Li²⁺ in a spherical cavity with a harmonic potential and a Robin wall: Temple and Lehmann bounds

In atomic units, H = −½∇² − 3/r + 0.03125r² acts in the 3D continuum region r < 4, with ∂ψ/∂r = −0.25ψ at r = 4. Enclose E, the second level with ℓ = 3. Levels are counted within that sector.

Bounds, including intermediate ones, are rounded outwards (lower ones down, upper ones up). Gaps and percentages come from the printed numbers.

If E < ρ ≤ E₃, the third level, then (H − E)(H − ρ) ≥ 0. That gives Temple's E ≥ ⟨H⟩ − variance/(ρ − ⟨H⟩) whenever ⟨H⟩ < ρ. A polynomial with two nodes whose local energy Hψ/ψ is proved to exceed 3.21 shows that E₃ does too. Rounding down, take ρ = 3.2.

Put r = 4x and write the radial function as r³ f(x). On 0 < x < 1,
  Hf = [−x f″ − 8f′ − (24 − 16x³)f]/(32x).
The measure is x⁸ dx, and f needs f′(1) = −4f(1). The first three basis functions are
  f₁ = 5 − 4x,  Hf₁ = −(11/4)/x + 3 + (5/2)x² − 2x³
  f₂ = 6x − 5x²,  Hf₂ = −(3/2)/x − 27/16 + (15/4)x + 3x³ − (5/2)x⁴
  f₃ = 7x² − 6x³,  Hf₃ = −63/16 + (3/8)x + (9/2)x² + (7/2)x⁴ − 3x⁵
i, j | ⟨fᵢ, fⱼ⟩ | ⟨fᵢ, Hfⱼ⟩ | ⟨Hfᵢ, Hfⱼ⟩
1, 1 | 23/99 | 11371/205920 | 2381/60060
1, 2 | 7/33 | 6931/120120 | 55849/1098240
2, 2 | 28/143 | 1367/21840 | 1463051/21781760
1, 3 | 167/858 | 471/8008 | 121483/2010624
2, 3 | 33/182 | 901/13728 | 97303/1188096
3, 3 | 11/65 | 11059/157080 | 1396997/13643520

The 2×2 secular equation ε² − 1.76926ε + 0.256795 ≈ 0 has roots 0.15953 and 1.6098 (rounded up), so E ≤ 1.6098. Lehmann's vector, which maximizes the Temple bound, is near
  f = 8f₁ − 9f₂ = 40 − 86x + 45x²,
  Hf = −(17/2)/x + 627/16 − (135/4)x + 20x² − 43x³ + (45/2)x⁴,
with ⟨H⟩ = 212711/132160 ≈ 1.609 and variance 0.9815. Subtracting 0.9815/1.591 ≈ 0.617 gives E ≥ 0.992.
The 3×3 secular equation ε³ − 5.50105ε² + 6.07649ε − 0.802175 ≈ 0 has roots 0.15248, 1.2993 and 4.0494 (rounded up), so E ≤ 1.2993. Lehmann's vector is near
  f = 22f₁ − 40f₂ + 17f₃ = 110 − 328x + 319x² − 102x³,
  Hf = −(1/2)/x + 1065/16 − (1149/8)x + (263/2)x² − 164x³ + (319/2)x⁴ − 51x⁵,
with ⟨H⟩ = 72317/54388 ≈ 1.3296 and variance 0.08782. Subtracting 0.08782/1.870 ≈ 0.0470 gives E ≥ 1.2826.

More polynomials close the gap, which is given relative to Δ = E₃ − E ≈ 1.93:
functions | Ritz upper | Temple with Ritz's vector | Lehmann lower | gap/Δ | seconds
2 | 1.61 | 0.99 | 0.99 | 0.32 | 0.002
3 | 1.300 | 1.253 | 1.284 | 0.0083 | 0.003
4 | 1.28725 | 1.28662 | 1.28666 | 3.1e-4 | 0.004
5 | 1.28714 | 1.28665 | 1.28698 | 8.3e-5 | 0.006
7 | 1.28707780 | 1.28707688 | 1.28707714 | 3.4e-7 | 0.009
9 | 1.28707773760 | 1.28707773704 | 1.28707773719 | 2.1e-10 | 0.01

At ρ = 3.2, raising the lower bound from 1.284 to 1.28707773719 closes 19% of the 3-function gap.

Local-energy bounds on the lowest level at four values of ℓ:
ℓ | lower | upper
0 | −4.4897 | −4.4896
1 | −1.0388 | −1.0387
2 | −0.2924 | −0.2923
3 | 0.1522 | 0.1523
So E lies above the lowest levels of ℓ = 0, 1, 2 and 3.